Is the CCSD density matrix that of any state? 2-chlorobutadiene (C₄H₅Cl) with C2–C3 at 2.9 Å, (8e, 8o)

The model geometry is planar Cs, with these bond lengths in Å: C1–C2 1.33; C2–C3 1.45; C3–Cl 1.74; C3–C4 1.33; C1–H1 1.08; C1–H2 1.08; C2–H3 1.08; C4–H4 1.07; C4–H5 1.08. Angles: C3–C2–C1 126°, C4–C3–C2 124°, Cl–C3–C2 117°, H3–C2–C1 121°, H1–C1–C2 121°, H2–C1–C2 122°, H4–C4–C3 122°, H5–C4–C3 121°. Dihedrals: C4–C3–C2–C1 180°, C3–C2–C1–H1 180°, H4–C4–C3–C2 180°. From there C2–C3 is set to 2.9 Å, the pieces moving rigidly. H is the Coulomb Hamiltonian of 8 electrons in the 8 natural orbitals of a ¹A′ CASSCF/6-31G solution, with 19 inner orbitals (16 a′, 3 a″) kept full. This finite model is defined by its integrals in double precision, and its lower bounds say nothing about the continuum.

Orbitals (Cs labels; main atomic weights):
1 (a′): σ(C2–H3); H3 1s 42%, C2 2p 38%
2 (a′): σ(C3–Cl); Cl 3p 59%, C3 2p 25%
3 (a″): π(C3–C4); C4 2p 50%, C3 2p 49%
4 (a′): σ(C2–C3); C2 2p 37%, C3 2p 35%
5 (a′): σ*(C2–C3); C2 2p 39%, C3 2p 31%, C3 2s 12%
6 (a″): π*(C3–C4); C4 2p 49%, C3 2p 48%
7 (a′): σ*(C3–Cl); C3 2p 43%, Cl 3p 36%
8 (a′): σ*(C2–H3); H3 1s 54%, C2 2p 29%

The determinant Φ with occupations |22220000⟩ lies at −613.4853 hartree. E is H's lowest singlet eigenvalue, in millihartree (mEh) from there, and −E will be called the correlation energy. Which positivity conditions do the CCSD moments break, and does that take the CCSD energy below E?

Energy bounds are rounded outwards (lower ones down, upper ones up), and the Hartree–Fock, MP2, CCSD and CCSD(T) energies towards E. The bounds' gaps, and the percentages that follow, come from the printed numbers.

⟨H⟩ is linear in the one- and two-electron density matrices (the moments), so its minimum under conditions that every state obeys is a lower bound, here certified in interval arithmetic. The minimizing moments are called the optimum. With annihilators a, occupations n = a†a and their total N, ⟨B†B⟩ ≥ 0 for any linear combination B of monomials aa (D), a†a† (Q) or a†a (G). For aaa (T1) or a†aa (T2), the three-electron terms cancel in ⟨B†B + BB†⟩ ≥ 0. The moments are spin-invariant, and obey the sum rules ⟨X(N − 8)⟩ = ⟨XS_z⟩ = 0 for X = 1 or a†a.

Full CI (924 ¹A′ functions) gives a state Ψ with the leading weights |22220000⟩ 0.715, |22202000⟩ 0.197, |22020200⟩ 0.034, |22111100⟩ 0.016, |22002200⟩ 0.010, |20220020⟩ 0.0075. Ψ proves E ≤ −179.209 and is numerically exact, so a lower bound's gap to that is its own slack. MP2, CCSD (iterated from the CISD amplitudes) and CCSD(T) are floating-point values for the same H, on the restricted Hartree–Fock solution that Φ relaxes to. Its HOMO–LUMO gap is 0.34 hartree. In mEh from Φ, it lies at −1.891, MP2 at −112.478, CCSD at −177.630 and CCSD(T) at −179.530.

The CCSD moments are symmetrized matrix elements between its left (Λ) and right states. They obey the sum rules and give its energy, but since the two states differ, squares need not be positive. Like the optima, they are uncertified. In this selection, n with no arrow counts both spins, and S is an orbital's spin.
rounded mean of | Ψ | CCSD | DQG+T1+T2 | DQG
n₁ | 1.982 | 1.983 | 1.982 | 1.980
n₂ | 1.969 | 1.971 | 1.968 | 1.963
n₃ | 1.888 | 1.882 | 1.886 | 1.871
n₄ | 1.556 | 1.555 | 1.557 | 1.561
n₅ | 0.446 | 0.447 | 0.445 | 0.448
n₆ | 0.113 | 0.119 | 0.114 | 0.121
n₇ | 0.029 | 0.027 | 0.030 | 0.036
n₈ | 0.017 | 0.016 | 0.017 | 0.019
a†₅↑a†₅↓a₄↓a₄↑ | −0.403 | −0.402 | −0.402 | −0.406
a†₆↑a†₆↓a₃↓a₃↑ | −0.207 | −0.209 | −0.207 | −0.221
a†₇↑a†₇↓a₂↓a₂↑ | −0.102 | −0.101 | −0.102 | −0.114
S₅·S₆ | −0.011 | −0.014 | −0.011 | −0.006
S₃·S₄ | −0.011 | −0.014 | −0.011 | −0.006

An eigenvalue is the least value of a condition's mean square over B with coefficients of norm 1. For the CCSD moments:
condition | eigenvalue | its operator B
D | −0.0028 | 0.69 a₆↓a₅↑ − 0.69 a₆↑a₅↓ + 0.12 a₄↓a₃↑ − 0.12 a₄↑a₃↓ + …
Q | −0.0029 | 0.70 a†₃↑a†₄↓ − 0.70 a†₃↓a†₄↑ + 0.12 a†₅↑a†₆↓ − 0.12 a†₅↓a†₆↑ + …
G | −0.0030 | 0.57 a†₄↑a₆↑ + 0.57 a†₄↓a₆↓ − 0.40 a†₃↑a₅↑ − 0.40 a†₃↓a₅↓ + …
T1 | −0.00036 | 0.49 a₅↑a₄↓a₄↑ − 0.47 a₆↑a₅↓a₃↑ + 0.27 a₆↑a₅↑a₃↓ + 0.26 a₇↑a₅↓a₂↑ + 0.24 a₈↑a₄↓a₄↑ + …
T2 | −0.0082 | 0.53 a†₄↓a₅↓a₅↑ − 0.46 n₅↑a₄↑ − 0.44 n₅↓a₄↑ + 0.36 n₄↓a₄↑ − 0.18 n₆↓a₄↑ + …

CCSD violates D, for example on orbitals 3 [π(C3–C4)], 4 [σ(C2–C3)], 5 [σ*(C2–C3)] and 6 [π*(C3–C4)]. Take B₁ = a₄↓a₃↑, B₂ = a₄↑a₃↓ and B₃ = a₆↓a₅↑.
rounded mean of | Ψ | CCSD
B₁†B₁ = n₃↑n₄↓ | 0.7405 | 0.7282
B₂†B₂ = n₃↓n₄↑ | 0.7405 | 0.7282
B₃†B₃ = n₅↑n₆↓ | 0.0191 | 0.0104
B₁†B₂ = a†₃↑a†₄↓a₄↑a₃↓ | −0.0071 | −0.0092
B₁†B₃ = a†₃↑a†₄↓a₆↓a₅↑ | −0.0678 | −0.0793
B₂†B₃ = a†₃↓a†₄↑a₆↓a₅↑ | 0.0483 | 0.0490
For B = 2B₁ − B₂ + 15B₃, the last column gives ⟨B†B⟩ = 4×0.7282 + 0.7282 + 225×0.0104 + 4×0.0092 − 60×0.0793 − 30×0.0490 = −0.2102, against 2.5114 in Ψ.

CCSD violates Q, for example on orbitals 3 [π(C3–C4)], 4 [σ(C2–C3)], 5 [σ*(C2–C3)] and 6 [π*(C3–C4)]. Take B₁ = a†₅↑a†₆↓, B₂ = a†₅↓a†₆↑ and B₃ = a†₃↑a†₄↓.
rounded mean of | Ψ | CCSD
B₁†B₁ = (1−n₅↑)(1−n₆↓) = 1 − n₅↑ − n₆↓ + n₅↑n₆↓ | 0.7396 | 0.7274
B₂†B₂ = (1−n₅↓)(1−n₆↑) = 1 − n₅↓ − n₆↑ + n₅↓n₆↑ | 0.7396 | 0.7274
B₃†B₃ = (1−n₃↑)(1−n₄↓) = 1 − n₃↑ − n₄↓ + n₃↑n₄↓ | 0.0187 | 0.0101
B₁†B₂ = a₆↓a₅↑a†₅↓a†₆↑ = a†₅↓a†₆↑a₆↓a₅↑ | −0.0073 | −0.0095
B₁†B₃ = a₆↓a₅↑a†₃↑a†₄↓ = a†₃↑a†₄↓a₆↓a₅↑ | −0.0678 | −0.0793
B₂†B₃ = a₆↑a₅↓a†₃↑a†₄↓ = a†₃↑a†₄↓a₆↑a₅↓ | 0.0483 | 0.0490
For B = B₁ − B₂ + 11B₃, the last column gives ⟨B†B⟩ = 0.7274 + 0.7274 + 121×0.0101 + 2×0.0095 − 22×0.0793 − 22×0.0490 = −0.1267, against 1.2023 in Ψ.

CCSD violates G, for example on orbitals 3 [π(C3–C4)], 4 [σ(C2–C3)], 5 [σ*(C2–C3)] and 6 [π*(C3–C4)]. Take B₁ = a†₅↑a₃↑, B₂ = a†₅↓a₃↓ and B₃ = a†₄↑a₆↑.
rounded mean of | Ψ | CCSD
B₁†B₁ = n₃↑(1−n₅↑) = n₃↑ − n₃↑n₅↑ | 0.7376 | 0.7255
B₂†B₂ = n₃↓(1−n₅↓) = n₃↓ − n₃↓n₅↓ | 0.7376 | 0.7255
B₃†B₃ = (1−n₄↑)n₆↑ = n₆↑ − n₄↑n₆↑ | 0.0168 | 0.0082
B₁†B₂ = a†₃↑a₅↑a†₅↓a₃↓ = −a†₃↑a†₅↓a₅↑a₃↓ | 0.0029 | 0.0053
B₁†B₃ = a†₃↑a₅↑a†₄↑a₆↑ = a†₃↑a†₄↑a₆↑a₅↑ | −0.0195 | −0.0303
B₂†B₃ = a†₃↓a₅↓a†₄↑a₆↑ = a†₃↓a†₄↑a₆↑a₅↓ | −0.0678 | −0.0793
For B = B₁ + 2B₂ + 16B₃, the last column gives ⟨B†B⟩ = 0.7255 + 4×0.7255 + 256×0.0082 + 4×0.0053 − 32×0.0303 − 64×0.0793 = −0.2969, against 3.0372 in Ψ.

CCSD violates T1, for example on orbitals 1 [σ(C2–H3)], 4 [σ(C2–C3)], 5 [σ*(C2–C3)] and 8 [σ*(C2–H3)]. Take B₁ = a₈↑a₅↓a₅↑, B₂ = a₅↑a₁↓a₁↑, B₃ = a₈↑a₄↓a₄↑ and B₄ = a₈↑a₄↓a₁↑, with {B₂†, B₃} = 0 (braces are anticommutators).
rounded mean of | Ψ | CCSD
{B₁†, B₁} = n₅↑n₅↓n₈↑ + (1−n₅↑)(1−n₅↓)(1−n₈↑) = 1 − n₅↑ − n₅↓ − n₈↑ + n₅↑n₅↓ + n₅↑n₈↑ + n₅↓n₈↑ | 0.762449 | 0.755719
{B₂†, B₂} = n₁↑n₁↓n₅↑ + (1−n₁↑)(1−n₁↓)(1−n₅↑) | 0.226187 | 0.230404
{B₃†, B₃} = n₄↑n₄↓n₈↑ + (1−n₄↑)(1−n₄↓)(1−n₈↑) | 0.216421 | 0.217976
{B₄†, B₄} = n₁↑n₄↓n₈↑ + (1−n₁↑)(1−n₄↓)(1−n₈↑) | 0.000429 | 0.000331
{B₁†, B₂} = [n₅↑ + (1−n₅↑)]a†₅↓a†₈↑a₁↓a₁↑ = a†₅↓a†₈↑a₁↓a₁↑ | −0.016624 | −0.015878
{B₁†, B₃} = [n₈↑ + (1−n₈↑)]a†₅↑a†₅↓a₄↓a₄↑ = a†₅↑a†₅↓a₄↓a₄↑ | −0.402586 | −0.401696
{B₁†, B₄} = [n₈↑ + (1−n₈↑)]a†₅↑a†₅↓a₄↓a₁↑ = a†₅↑a†₅↓a₄↓a₁↑ | 0.002254 | 0.003231
{B₂†, B₄} = [n₁↑ + (1−n₁↑)]a†₁↓a†₅↑a₈↑a₄↓ = a†₁↓a†₅↑a₈↑a₄↓ | −0.004466 | −0.004680
{B₃†, B₄} = [n₄↓n₈↑ − (1−n₄↓)(1−n₈↑)]a†₄↑a₁↑ = −(1 − n₄↓ − n₈↑)a†₄↑a₁↑ | −0.001682 | −0.002535
For B = 12B₁ + 3B₂ + 23B₃ + 95B₄, the last column gives ⟨B†B + BB†⟩ = 144×0.755719 + 9×0.230404 + 529×0.217976 + 9025×0.000331 − 72×0.015878 − 552×0.401696 + 2280×0.003231 − 570×0.004680 − 4370×0.002535 = −0.064527, against 2.005533 in Ψ.

The lower bounds L are:
conditions | L | gap over −E | seconds
DQ | −1132.767 | 532% | 0.1
DQG | −189.520 | 5.8% | 0.2
DQG+T1 | −181.984 | 1.5% | 0.5
DQG+T1+T2 | −179.623 | 0.23% | 4.1
Each comes with an identity ⟨H⟩ − L = a sum of squares, which holds for any moments that obey the sum rules. Split by condition, the certificates found give, in mEh:
certificate | moments | D | Q | G | T1 | T2 | rounding | ⟨H⟩ − L
DQ | Ψ | 579.911 | 373.646 | – | – | – | 0.001 | 953.558
DQ | CCSD | 582.901 | 372.236 | – | – | – | 0.000 | 955.137
DQG | Ψ | 1.384 | 1.349 | 7.577 | – | – | 0.001 | 10.311
DQG | CCSD | 0.856 | 1.064 | 9.969 | – | – | 0.001 | 11.890
DQG+T1 | Ψ | 0.224 | 0.203 | 1.139 | 1.209 | – | 0.000 | 2.775
DQG+T1 | CCSD | −0.043 | −0.008 | 2.912 | 1.492 | – | 0.001 | 4.354
DQG+T1+T2 | Ψ | 0.012 | 0.016 | 0.172 | 0.016 | 0.197 | 0.001 | 0.414
DQG+T1+T2 | CCSD | −0.029 | −0.063 | 0.942 | 0.072 | 1.070 | 0.001 | 1.993

CCSD is at least 1.579 mEh above E (about 0.88% of −E), although no state has its moments. CCSD(T) lies within the last pair of printed bounds, which do not say on which side of E it is. MP2 is at least 66.731 mEh above E (about 37% of −E).